Kerr modes with pair creation on an infinite decorated chain of three sites per cell

The a are boson annihilation operators, with no limit on the numbers n = a†a. H is the sum of h over all shifts of the site numbers by multiples of 3. Enclose the ground-state energy per cell, e₀, for
  (a) h = 2a₁†a₁ + a₂†a₂ + a₃†a₃ + a₁†²a₁² + a₂†²a₂² + 3a₃†²a₃² − (8a₁ + 8a₂ + 6a₃ + 3a₁a₂ + 6a₂a₃ + a₂a₄ + 6a₂a₅ + h.c.)
  (b) h = 2a₁†a₁ + 4a₂†a₂ + 2a₃†a₃ + a₁†²a₁² + a₂†²a₂² + a₃†²a₃² − (12a₁ + 4a₂ + 2a₃ + 6a₁a₂ + 3a₂a₃ + 3a₂a₄ + 4a₂a₅ + h.c.)
  (c) h = −8a₁†a₁ + a₂†a₂ + a₃†a₃ + a₁†²a₁² + a₂†²a₂² + 2a₃†²a₃² − (8a₁ + 12a₂ + 12a₃ + 4a₁a₂ + 2a₂a₃ + a₂a₄ + 2a₂a₅ + h.c.)
  (d) h = −8a₃†a₃ + 3a₁†²a₁² + a₂†²a₂² + a₃†²a₃² − (8a₃ + 2a₁a₂ + 2a₂a₃ + a₂a₄ + 6a₂a₅ + h.c.)

Bounds are rounded outwards (lower ones down, upper ones up). Percentages come from the rounded numbers as printed.

(a) With |A|² = A†A, put each term that changes the n's into a square:
  (1/2)|3a₁ − 2a₂†|² = 2 + (9/2)a₁†a₁ + 2a₂†a₂ − (3a₁a₂ + h.c.)
  (2/5)|3a₂ − 5a₃†|² = 10 + (18/5)a₂†a₂ + 10a₃†a₃ − (6a₂a₃ + h.c.)
  (1/6)|2a₂ − 3a₄†|² = 3/2 + (2/3)a₂†a₂ + (3/2)a₄†a₄ − (a₂a₄ + h.c.)
  6|a₂ − a₅†|² = 6 + 6a₂†a₂ + 6a₅†a₅ − (6a₂a₅ + h.c.)
  4|−2 + a₁|² = 16 + 4a₁†a₁ − (8a₁ + h.c.)
  (8/3)|−3 + a₂|² = 24 + (8/3)a₂†a₂ − (8a₂ + h.c.)
  3|−2 + a₃|² = 12 + 3a₃†a₃ − (6a₃ + h.c.)
Since a†²a² = n(n − 1), what is left, up to shifts, is −143/2 and a function of each whole number n:
  n₁(n₁ − 1) − 8n₁ ≥ −20, at n₁ = 4
  n₂(n₂ − 1) − (299/15)n₂ ≥ −328/3, at n₂ = 10
  3n₃(n₃ − 1) − 12n₃ ≥ −18, at n₃ = 2
The squares are nonnegative, so adding all this gives e₀ ≥ −1313/6 ≥ −218.8334.

For an upper bound, take coherent states with α = (2, 3, 1.5) in every cell, which replace each a and a† by its α. Then ⟨h⟩ = 2·4 + 9 + 2.25 + 16 + 81 + 3·5.0625 − 16·2 − 16·3 − 12·1.5 − 6·6 − 12·4.5 − 2·6 − 12·9 = −176.5625.

Hence −218.8334 ≤ e₀ ≤ −176.5625, a gap of 24% of the trial energy's depth below the vacuum (at 0).

(b) Take
  (3/10)|5a₁ − 4a₂†|² = 24/5 + (15/2)a₁†a₁ + (24/5)a₂†a₂ − (6a₁a₂ + h.c.)
  (1/2)|2a₂ − 3a₃†|² = 9/2 + 2a₂†a₂ + (9/2)a₃†a₃ − (3a₂a₃ + h.c.)
  3|a₂ − a₄†|² = 3 + 3a₂†a₂ + 3a₄†a₄ − (3a₂a₄ + h.c.)
  4|a₂ − a₅†|² = 4 + 4a₂†a₂ + 4a₅†a₅ − (4a₂a₅ + h.c.)
  (6/5)|−5 + 2a₁|² = 30 + (24/5)a₁†a₁ − (12a₁ + h.c.)
  (4/3)|−3 + a₂|² = 12 + (4/3)a₂†a₂ − (4a₂ + h.c.)
  (1/3)|−3 + 2a₃|² = 3 + (4/3)a₃†a₃ − (2a₃ + h.c.)
What is left, up to shifts, is −613/10 and
  n₁(n₁ − 1) − (133/10)n₁ ≥ −511/10, at n₁ = 7
  n₂(n₂ − 1) − (227/15)n₂ ≥ −976/15, at n₂ = 8
  n₃(n₃ − 1) − (23/6)n₃ ≥ −17/3, at n₃ = 2
So e₀ ≥ −2747/15 ≥ −183.1334.

For an upper bound, take coherent states with α = (2.6, 2.8, 1.6) in every cell. Then ⟨h⟩ = 2·6.76 + 4·7.84 + 2·2.56 + 45.6976 + 61.4656 + 6.5536 − 24·2.6 − 8·2.8 − 4·1.6 − 12·7.28 − 6·4.48 − 6·7.28 − 8·7.84 = −148.1232.

Hence −183.1334 ≤ e₀ ≤ −148.1232, a gap of 24% of the trial energy's depth below the vacuum (at 0).

(c) Take
  4|a₁ − a₂†|² = 4 + 4a₁†a₁ + 4a₂†a₂ − (4a₁a₂ + h.c.)
  (1/3)|2a₂ − 3a₃†|² = 3 + (4/3)a₂†a₂ + 3a₃†a₃ − (2a₂a₃ + h.c.)
  |a₂ − a₄†|² = 1 + a₂†a₂ + a₄†a₄ − (a₂a₄ + h.c.)
  2|a₂ − a₅†|² = 2 + 2a₂†a₂ + 2a₅†a₅ − (2a₂a₅ + h.c.)
  (8/3)|−3 + a₁|² = 24 + (8/3)a₁†a₁ − (8a₁ + h.c.)
  4|−3 + a₂|² = 36 + 4a₂†a₂ − (12a₂ + h.c.)
  6|−2 + a₃|² = 24 + 6a₃†a₃ − (12a₃ + h.c.)
What is left, up to shifts, is −94 and
  n₁(n₁ − 1) − (47/3)n₁ ≥ −208/3, at n₁ = 8
  n₂(n₂ − 1) − (40/3)n₂ ≥ −154/3, at n₂ = 7
  2n₃(n₃ − 1) − 8n₃ ≥ −12, at n₃ = 2
So e₀ ≥ −680/3 ≥ −226.6667.

For an upper bound, take coherent states with α = (2.8, 2.6, 1.6) in every cell. Then ⟨h⟩ = −8·7.84 + 6.76 + 2.56 + 61.4656 + 45.6976 + 2·6.5536 − 16·2.8 − 24·2.6 − 24·1.6 − 8·7.28 − 4·4.16 − 2·7.28 − 4·6.76 = −195.2096.

Hence −226.6667 ≤ e₀ ≤ −195.2096, a gap of 16% of the trial energy's depth below the vacuum (at 0).

(d) Take
  |2a₁ − a₂†|² = 1 + 4a₁†a₁ + a₂†a₂ − (2a₁a₂ + h.c.)
  2|a₂ − a₃†|² = 2 + 2a₂†a₂ + 2a₃†a₃ − (2a₂a₃ + h.c.)
  (1/2)|a₂ − 2a₄†|² = 2 + (1/2)a₂†a₂ + 2a₄†a₄ − (a₂a₄ + h.c.)
  6|a₂ − a₅†|² = 6 + 6a₂†a₂ + 6a₅†a₅ − (6a₂a₅ + h.c.)
  (4/5)|−5 + 2a₃|² = 20 + (16/5)a₃†a₃ − (8a₃ + h.c.)
What is left, up to shifts, is −31 and
  3n₁(n₁ − 1) − 6n₁ ≥ −6, at n₁ = 1
  n₂(n₂ − 1) − (31/2)n₂ ≥ −68, at n₂ = 8
  n₃(n₃ − 1) − (66/5)n₃ ≥ −252/5, at n₃ = 7
So e₀ ≥ −777/5 = −155.4.

For an upper bound, take coherent states with α = (1.2, 2.8, 2.6) in every cell. Then ⟨h⟩ = −8·6.76 + 3·2.0736 + 61.4656 + 45.6976 − 16·2.6 − 4·3.36 − 4·7.28 − 2·3.36 − 12·7.84 = −125.656.

Hence −155.4 ≤ e₀ ≤ −125.656, a gap of 24% of the trial energy's depth below the vacuum (at 0).